Pairing the squares of a quadratic Hamiltonian

A particle in the plane has coordinates x, y and momenta p, q, with [x, p] = [y, q] = i. Find the lowest energy E₀ of H = (p − 4y)² + (3x + y + q)² + (x + 2y)² + (x + y − p)².

E₀ is rounded down, and the product state's energy is rounded up. Percentages come from the rounded numbers as printed.

Number the squared operators in order, with [Lⱼ, Lₖ] = icⱼₖ. Then Lⱼ² + Lₖ² ≥ |cⱼₖ|, the difference being (Lⱼ ± iLₖ)†(Lⱼ ± iLₖ). The pairings give
  c₁₂ = −3 − 4 = −7 and c₃₄ = −1: H ≥ 8
  c₁₃ = −1 and c₄₂ = 3 + 1 = 4: H ≥ 5
  c₁₄ = −1 and c₂₃ = −2: H ≥ 3

Rotating L₂, L₃ and L₄ keeps H, and turns the first pairing's bound into n·(e ± b) for any unit vector n, where e and b are the two columns above. A rotation of all four makes two pairs that commute with each other, so the best n is sharp. Here e + b = (−8, 3, −3) and e − b = (−6, −5, 1), with squared lengths 82 and 62. So E₀ = √82 > 9.055.

With symmetrized products, H = 11x² + 12xy − 2xp + 6xq + 22y² − 10yp + 2yq + 2p² + q². The best centred product state has √(11·2 − 1²) + √(22·1 − 1²) = 2√21 < 9.166, which is 1.2% too high, while the best plain pairing, 8, is 12% too low.